Replacing the long-range repulsion in an acyclic C₁₂H₁₄ hydrocarbon by a short-range lower bound

The molecule is C₁₂H₁₄, with the SMILES C=CC=CC(C=C)=CC(=C)C=C. Its 12 carbons, numbered in that order, have one π orbital each, and the 11 bonds are 1–2–…–7, 8–9–10, 11–12, 5–8 and 9–11. The Hamiltonian is H = −Σ tᵢⱼhᵢⱼ + U Σ nᵢ↑nᵢ↓ + Σ Vᵢⱼ(nᵢ − 1)(nⱼ − 1), where hᵢⱼ = Σσ (c†ᵢσ cⱼσ + h.c.) hops along a bond. The hopping tᵢⱼ is 2.2 eV on 2–3, 4–5, 5–6, 8–9 and 9–11, and 2.6 eV on the other bonds, with U = 11.13 eV. The geometry is idealized as flat, with bonds of 1.4 Å and 120° angles; 1–2–3–4, 2–3–4–5, 3–4–5–6, 8–5–6–7, 4–5–8–9, 5–8–9–11 and 8–9–11–12 are trans. The last sum has each pair of atoms once. At r Å apart, Vᵢⱼ is the Mataga–Nishimoto form U/(1 + Ur/14.4) rounded to 0.01 eV, which at the shortest distances gives 5.35 eV at 1.40 Å, 3.87 eV at 2.425 Å and 3.52 eV at 2.80 Å.

E₀ is the lowest energy of this finite Pariser–Parr–Pople model with 12 π electrons. How much of the repulsion can a short-range model keep, while staying below it as an operator?

Bounds are rounded outwards (lower ones down, upper ones up), and the uniform repulsion W is rounded down. Errors come from the printed numbers.

Up to one-body terms the repulsion is ½Σᵢⱼ Vᵢⱼnᵢnⱼ, with Vᵢᵢ = U. Some of its rows are:
atom 1: 11.13, 5.35, 3.87, 2.88, 2.34, 1.95, 1.87, 2.27, 1.87, 1.65, 1.74, 1.49
atom 2: 5.35, 11.13, 5.35, 3.87, 2.88, 2.34, 2.27, 2.62, 2.09, 1.87, 1.87, 1.58
atom 3: 3.87, 5.35, 11.13, 5.35, 3.87, 2.88, 2.62, 3.52, 2.62, 2.27, 2.27, 1.87
atom 4: 2.88, 3.87, 5.35, 11.13, 5.35, 3.87, 3.52, 3.87, 2.88, 2.62, 2.34, 1.95
atom 5: 2.34, 2.88, 3.87, 5.35, 11.13, 5.35, 3.87, 5.35, 3.87, 3.52, 2.88, 2.34
atom 6: 1.95, 2.34, 2.88, 3.87, 5.35, 11.13, 5.35, 3.87, 3.52, 3.87, 2.62, 2.27

Put xᵢ = nᵢ − 1, so that Σxᵢ = 0; all eigenvalues below are on such neutral vectors. If V − W is positive semidefinite on them, dropping ½x·(V − W)x can only lower the energy. This is Onsager's argument, and it leaves the repulsion W and a one-body potential. The simpler model's ground state, tried in the full H, also gives an upper bound. A uniform on-site W can be as large as V's least eigenvalue, 4.602 eV, whose charge pattern is (0.03, −0.09, 0.23, −0.34, 0.56, −0.30, 0.15, −0.42, 0.40, −0.12, −0.18, 0.08). With W = 4.6 eV, the dropped term's mean in H's numerical ground state is spread over V's eigenvectors as follows.

eigenvalue v | ⟨x²⟩ along it | ½(v − 4.6)⟨x²⟩
4.602 | 0.5562 | 0.001
4.835 | 0.5062 | 0.059
5.119 | 0.4828 | 0.125
5.608 | 0.4762 | 0.240
5.743 | 0.4518 | 0.258
6.398 | 0.4255 | 0.383
7.122 | 0.2110 | 0.266
8.330 | 0.1258 | 0.235
9.488 | 0.1192 | 0.291
13.059 | 0.0597 | 0.253
16.793 | 0.0269 | 0.164

A small semidefinite program then chooses, for each of three ranges, a W that is positive semidefinite on neutral vectors and makes that mean nearly least, and V − W ⪰ 0 is checked exactly after rounding. The longest-ranged W is not shown. The table has each entry where some W isn't 0.

atom or pair | V | W on-site | W up to one bond
1 | 11.13 | 7.16 | 6.84
2 | 11.13 | 3.88 | 5.92
3 | 11.13 | 5.16 | 6.09
4 | 11.13 | 4.56 | 5.90
5 | 11.13 | 4.02 | 5.82
6 | 11.13 | 4.34 | 5.50
7 | 11.13 | 6.38 | 6.64
8 | 11.13 | 5.21 | 5.67
9 | 11.13 | 3.61 | 6.27
10 | 11.13 | 6.08 | 6.73
11 | 11.13 | 4.67 | 6.23
12 | 11.13 | 6.05 | 7.05
1–2 | 5.35 | 0 | 0.81
2–3 | 5.35 | 0 | 0.62
3–4 | 5.35 | 0 | 0.62
4–5 | 5.35 | 0 | 0.72
5–6 | 5.35 | 0 | 0.72
5–8 | 5.35 | 0 | 0.49
6–7 | 5.35 | 0 | 0.52
8–9 | 5.35 | 0 | 0.81
9–10 | 5.35 | 0 | 0.95
9–11 | 5.35 | 0 | 0.91
11–12 | 5.35 | 0 | 1.11

Each interacting model's energy is certified by Barta's inequality in Lieb's cone of spin-reflection-positive states, in about 13 s. The best determinant found, which breaks spin symmetry with |n↑ − n↓| up to 0.67, gives −18.556 eV, which is 3.118 eV above the last row's upper bound. Errors are measured from that bound, as shares of this correlation energy.

W | largest eigenvalue of V − W | dropped term's mean in H's state | Σ⟨nᵢ↑nᵢ↓⟩ in the simpler model | E₀ ≥ | E₀ ≤ | lower bound's error
none (Hartree) | 16.79 | 10.190 | 3.00 | −35.705 | −17.566 | 450%
uniform on-site | 12.19 | 2.275 | 2.00 | −24.228 | −21.342 | 82%
on-site | 11.80 | 1.568 | 1.90 | −23.431 | −21.447 | 56%
up to one bond | 9.12 | 0.745 | 1.81 | −22.474 | −21.611 | 26%
up to two bonds | 6.32 | 0.370 | 1.76 | −22.064 | −21.654 | 13%
all of V | 0.00 | 0.000 | 1.72 | −21.675 | −21.674 | –

Cutting V off in the fluctuations x, while keeping the one-body potential, isn't safe. Taking U alone or U and the bonds' Vᵢⱼ as W leaves least eigenvalues of −6.53 and −8.23 eV in V − W, and gives energies of about −14.846 and −21.899 eV, the first of which is above E₀.